The third gap of the optical superlattice 8 cos 6x + 10 cos 8x

An atom on the infinite line has H = −d²/dx² + V with V = 8 cos 6x + 10 cos 8x, of period π, in recoil units. Bound the gap between bands 3 and 4.

Bounds are rounded outwards (lower ones down, upper ones up). Percentages, and bounds on the gap for this V, come from the printed numbers.

V is even, so by Floquet theory gap n lies between the levels aₙ and bₙ that grow out of cos nx and sin nx. Here they are a₃ and b₃, of antiperiod π. Subdividing the period proves V ≥ v = −16.4, against −18 from the amplitudes alone.

a₃ is the second level among cos x, cos 3x, cos 5x, …, where
V cos x = 4 cos 5x + 9 cos 7x + 5 cos 9x
V cos 3x = 4 cos 3x + 5 cos 5x + 4 cos 9x + 5 cos 11x
V cos 5x = 4 cos x + 5 cos 3x + 4 cos 11x + 5 cos 13x
Twice the mean of f(H − E)g, for f and g up to cos 5x, is the matrix

  [1 − E, 0, 4]
  [0, 13 − E, 5]
  [4, 5, 25 − E]

At E = 11.36 its pivots in Gaussian elimination (exact in sign) are −10.4, 1.64 and −0.0595. As two are negative, min–max gives a₃ < 11.36. On the omitted waves H − E ≥ q² + v − E, where q ≥ 7 is the wave number. So the Schur complement is at least the matrix minus Σ uuᵀ/(q² + v − E), with u each wave's column of couplings. For the lower bound take E = 10.96:

omitted | u | denominator
cos 7x | (9, 0, 0) | 49 − 16.4 − 10.96 = 21.64
cos 9x | (5, 4, 0) | 81 − 16.4 − 10.96 = 53.64
cos 11x | (0, 5, 4) | 121 − 16.4 − 10.96 = 93.64
cos 13x | (0, 0, 5) | 169 − 16.4 − 10.96 = 141.64

The entries that change are
(1, 1): −9.96 − 81/21.64 − 25/53.64 ≈ −14.16914
(1, 2): 0 − 20/53.64 ≈ −0.37286
(2, 2): 2.04 − 16/53.64 − 25/93.64 ≈ 1.47474
(2, 3): 5 − 20/93.64 ≈ 4.78642
(3, 3): 14.04 − 16/93.64 − 25/141.64 ≈ 13.69263

The pivots become −14.2, 1.48 and 0.0610. As only one is negative, a₃ ≥ 10.96.

b₃ is the second level among sin x, sin 3x, sin 5x, …, where
V sin x = −4 sin 5x − sin 7x + 5 sin 9x
V sin 3x = −4 sin 3x − 5 sin 5x + 4 sin 9x + 5 sin 11x
V sin 5x = −4 sin x − 5 sin 3x + 4 sin 11x + 5 sin 13x
Up to sin 5x the matrix is

  [1 − E, 0, −4]
  [0, 5 − E, −5]
  [−4, −5, 25 − E]

At E = 4.05 its pivots are −3.05, 0.950 and −0.120. As two are negative, b₃ < 4.05. For the lower bound take E = 3.65:

omitted | u | denominator
sin 7x | (−1, 0, 0) | 49 − 16.4 − 3.65 = 28.95
sin 9x | (5, 4, 0) | 81 − 16.4 − 3.65 = 60.95
sin 11x | (0, 5, 4) | 121 − 16.4 − 3.65 = 100.95
sin 13x | (0, 0, 5) | 169 − 16.4 − 3.65 = 148.95

The entries that change are
(1, 1): −2.65 − 1/28.95 − 25/60.95 ≈ −3.09471
(1, 2): 0 − 20/60.95 ≈ −0.32814
(2, 2): 1.35 − 16/60.95 − 25/100.95 ≈ 0.83984
(2, 3): −5 − 20/100.95 ≈ −5.19812
(3, 3): 21.35 − 16/100.95 − 25/148.95 ≈ 21.02366

The pivots become −3.09, 0.875 and 0.136. As only one is negative, b₃ ≥ 3.65.

So 6.91 ≤ a₃ − b₃ ≤ 7.71. With other numbers of waves in each sector:

waves | b₃ | a₃ | uncertainty/gap | time
2 | [2.9, 5.1] | [6.4, 13.1] | 121% | 2 ms
3 | [3.65, 4.05] | [10.96, 11.36] | 11% | 2 ms
4 | [3.65, 4.05] | [10.98, 11.33] | 10% | 2 ms
5 | [3.67, 3.97] | [11.03, 11.18] | 6.1% | 2 ms
6 | [3.7108, 3.7163] | [11.052, 11.067] | 0.28% | 2 ms
7 | [3.71133, 3.71202] | [11.05415, 11.05471] | 0.017% | 2 ms
8 | [3.71134, 3.71193] | [11.05415, 11.05470] | 0.016% | 2 ms
9 | [3.71136, 3.71155] | [11.054185, 11.054238] | 0.0033% | 2 ms
10 | [3.7113713, 3.7113729] | [11.0541876, 11.0541927] | 9.1×10⁻⁵% | 2 ms

The gap therefore lies in [7.3428147, 7.3428214].

Perturbatively, a₃ − b₃ is about twice the amplitude for scattering from wave number −3 to 3. Keeping only forward steps:
−3 → 3: 4
Twice that is about 8.00, which is 1.09 times the true value.

Changing one amplitude:

amplitude of cos 8x | a₃ − b₃
−10 | [7.49, 7.50]
0 | [7.97, 7.98]
5 | [7.80, 7.81]
10 | [7.34, 7.35]
20 | [5.91, 5.92]
30 | [4.36, 4.37]